Exactly solvable pieces for the mixed-spin (1/2, 2) Heisenberg model on the doubly decorated simple cubic lattice, J = (1, 1)

Spins 1/2 (A sites) and 2 (B sites) sit on the infinite simple cubic lattice with two extra sites in a row on every bond. Its 3D cell has seven sites (A, B1 to B6), and B2(−1,0,0) is B2 shifted by (−1,0,0) cells. Each cell's nine bonds form two symmetry classes:
class 1, J₁ = 1: A–B1, A–B2, A–B3, A–B4, A–B5, A–B6 (making six-arm stars)
class 2, J₂ = 1: B1–B2(−1,0,0), B3–B5(0,0,1), B4–B6(0,−1,0) (making dimers)
H = Σ J Sᵢ·Sⱼ counts each bond once, with ħ = 1. Bound the ground-state energy per site, e.

Decimal bounds are rounded outwards (lower ones down, upper ones up). Gaps and percentages come from the printed numbers.

Let cₖ be the mean of ⟨S·S⟩ over class k. The classes have 6/7 and 3/7 bonds per site, so e = (6/7)c₁ + (3/7)c₂. An operator inequality on a small piece, averaged over its symmetry copies, constrains c₁ and c₂ in any state. Minimizing e under such constraints gives a lower bound. A piece's sites are numbered as listed, and a sum of spins shares its letter with its quantum number.

Single bonds allow −3/2 ≤ c₁ ≤ 1 for spins 1/2 and 2 and −6 ≤ c₂ ≤ 4 for spins 2 and 2, so e ≥ −27/7, with the optimum c = (−3/2, −6).

Stars.
(a) On the two-arm star {B1, A, B2(−1,0,0)}, K = S₂+S₃ and T = S₁+K give S₁·K = (1/2)T(T+1) − (1/2)K(K+1) − 3, with minimum −7 at (K, T) = (5/2, 1/2) (next −11/2 at (5/2, 3/2), then −9/2 at (3/2, 1/2)). Its bonds 1–2 (class 1) and 1–3 (class 2) give c₁ + c₂ ≥ −7, which the last optimum's −15/2 violates.
(b) On the six-arm star {A, B1, B2, B3, B4, B5, B6}, K = S₂+…+S₇ and T = S₁+K give S₁·K = (1/2)T(T+1) − (1/2)K(K+1) − 3/8, with minimum −13/2 at (K, T) = (12, 23/2) (next −6 at (11, 21/2), then −11/2 at (10, 19/2)). Its six bonds of class 1 give 6c₁ ≥ −13/2, which the last optimum's −9 violates.
By (a) and (b), e = (3/7)(c₁ + c₂) + (1/14)(6c₁) ≥ −3 − 13/28 = −97/28, now at c = (−13/12, −71/12).

Trial states give upper bounds.
Put B1, B2, B3, B4, B5 and B6 down and A up, reversing with each step along the first, second or third axis. Then 6 of 6 and 3 of 3 bonds are antiparallel, so c = (−1, −4) and e ≤ −18/7 < −2.5714.
On each antiparallel bond of class 2, with i up and j down, now apply exp(−2iθ SˣᵢSʸⱼ), and write s = sin θ, u = cos θ. These gates commute, and a partner of spin S shortens a site's mean spin by u^(2S). Summing 2S over a site's partners gives m = 0 (A) and 4 (B1, B2, B3, B4, B5, B6). With g = uᵐ⁻¹, a gated bond's ⟨S·S⟩ is multiplied by gᵢgⱼ + s(gᵢ + gⱼ), and any other's by u^(2S) for each partner that its ends don't share:
  c₁ = −u⁴
  c₂ = −4u⁶ − 8su³
At s = 0.22, c ≈ (−0.9055, −5.0806) and e ≤ −2.9535.
Or isolate the two-arm star {B1, A, B2(−1,0,0)} and the bonds {B3, B5(0,0,1)} and {B4, B6(0,−1,0)}, repeated in every cell. Rotation-averaged ground states make all other bonds vanish. On {B1, A, B2(−1,0,0)}, the levels are those of (a). So e ≤ (−7 − 2 × 6)/7 = −19/7 < −2.7142.

Each row keeps the pieces above it, except in the last column. Gaps run from the exact fractions above to the −2.9535 of the gated state, relative to its magnitude.
pieces added | inequalities kept for these pieces (the strongest for each left side) | e ≥ | gap | e ≥ from these and single bonds
single bonds | 4 | −3.8572 | 31% | −3.8572
stars | 2 | −3.4643 | 17% | −3.4643

So −3.4643 ≤ e ≤ −2.9535. The gated state leaves slack 1.0139 in (a) and 1.0670 in (b). Multiplied by 3/7 and 1/14, that is 85% and 15% of the gap of 0.5108. With e ≤ −2.9535, the inequalities above force −1.084 ≤ c₁ ≤ −0.445; c₂ ≤ −4.724. Separable pairs have c₂ ≥ −4, so there are entangled bonds in class 2.